A strict-correlation bound on the ground state of three electrons hopping on 7 sites of a honeycomb lattice

A finite lattice model has three spin-polarized electrons, at most one per site. Along two unit vectors at 60°, the sites are A (3,0), B (1,1), C (2,1), D (2,2), E (3,2), F (0,3), G (1,3):

     A
  B C
     D E
  F G

The screened pair energy 200 exp(−r/3)/r is rounded to w = 143, 65, 51, 31, 25 at squared distances r² = 1, 3, 4, 7, 9. A trap 14r² around D gives the rounded site energies v = A 42, B 42, C 14, D 0, E 14, F 42, G 14. With n_i counting the particles on site i, the Hamiltonian is Ĥ = T + Σ v_i n_i + W, where W is the total repulsion and T hops with amplitude −t = −30 along the bonds AC, BC, CD, DE, DG, FG. E₀ is its lowest eigenvalue.

Bounds are rounded outwards (lower ones down, upper ones up). Gaps come from the printed numbers.

The pair energies are
   B   C   D   E  F   G
A 65 143  65  51 25  31
B    143  65  31 65  51
C        143  65 51  65
D            143 65 143
E                31  65
F                   143

Upper bounds. Without hopping, the best configuration (list of occupied sites) is AEF, with repulsion 51 + 25 + 31 = 107 and site energy 98, so E₀ ≤ 205. A trial vector from diagonalizing 35 states gives E₀ ≤ 131.86, with ⟨n⟩ = A 0.39, B 0.19, C 0.41, D 0.15, E 0.87, F 0.60, G 0.39. Gaps are relative to the 73.14 that hopping gains.

Lower bounds. For any potential u, Ĥ = (T + Σ (v_i + u_i) n_i) + (W − Σ u_i n_i). The first part describes free fermions, and is at least the sum of its lowest filled levels, which are rounded down here. The second is classical, and is at least its minimum over the 35 configurations.
1. Take u = 0. The filled levels sum to −50.44 − 11.92 + 3.78 = −58.58. The classical minimum is 107, at AEF. So E₀ ≥ 48.42 (gap 114%).
2. Take u = −v, which leaves bare hopping. The filled levels sum to −61.59 − 36.26 − 17.10 = −114.95. The classical minimum is 107 + 98 = 205, at AEF. So E₀ ≥ 90.05 (gap 57%).
3. Take the mean field of the trial occupations, Σ_{j≠i} w_ij ⟨n_j⟩, rounded and shifted: u = (34, 62, 99, 198, 0, 18, 94). The filled levels sum to 8.62 + 44.35 + 52.43 = 105.40. The classical minimum is 195 − 294 = −99, at ABD. So E₀ ≥ 6.40 (gap 172%).
4. Maximize over u, which is Kohn–Sham theory with the strictly correlated functional, and round: u = (0, 0, 48, 88, 32, 4, 52). The filled levels sum to 0.28 + 18.70 + 34.39 = 53.37. The classical minimum is 155 − 92 = 63, at ADF (tied with AEG, BEG, CEF and CEG). So E₀ ≥ 116.37 (gap 21%).

Before u is rounded, mixtures of the free ground states and of the classical minima share one density, A 0.30, B 0.30, C 0.41, D 0.29, E 0.71, F 0.62, G 0.38 (uncertified; rounding makes them total 3.01). The determinant of the filled levels is itself a trial state, with energy at most 141.6. The gap of 15.49 has two sources: the trial vector lies 5.41 above step 4's sum of levels and 10.08 above its classical minimum. Eight of the vector's likeliest configurations are
configuration | repulsion W | Σu | W − Σu above its minimum | probability
CEF | 65 + 51 + 31 = 147 | 84 | 0 | 0.226
AEF | 51 + 25 + 31 = 107 | 36 | 8 | 0.189
CEG | 65 + 65 + 65 = 195 | 132 | 0 | 0.144
AEG | 51 + 31 + 65 = 147 | 84 | 0 | 0.128
BEG | 31 + 51 + 65 = 147 | 84 | 0 | 0.081
BEF | 31 + 65 + 31 = 127 | 36 | 28 | 0.079
ADF | 65 + 25 + 65 = 155 | 92 | 0 | 0.051
CDF | 143 + 51 + 65 = 259 | 140 | 56 | 0.024

Changing the hopping, with u optimized anew and each gap relative to that hopping's gain:
t | E₀ ≥, with u = 0 | E₀ ≥, best u | E₀ ≤ | gap
3 | 132.5 | 202.940 | 203.322 | 23%
8 | 121.7 | 191.52 | 195.00 | 35%
30 | 48.4 | 116.37 | 131.86 | 21%
80 | −139.2 | −69.19 | −44.49 | 9.9%
300 | −980.2 | −904.41 | −877.28 | 2.5%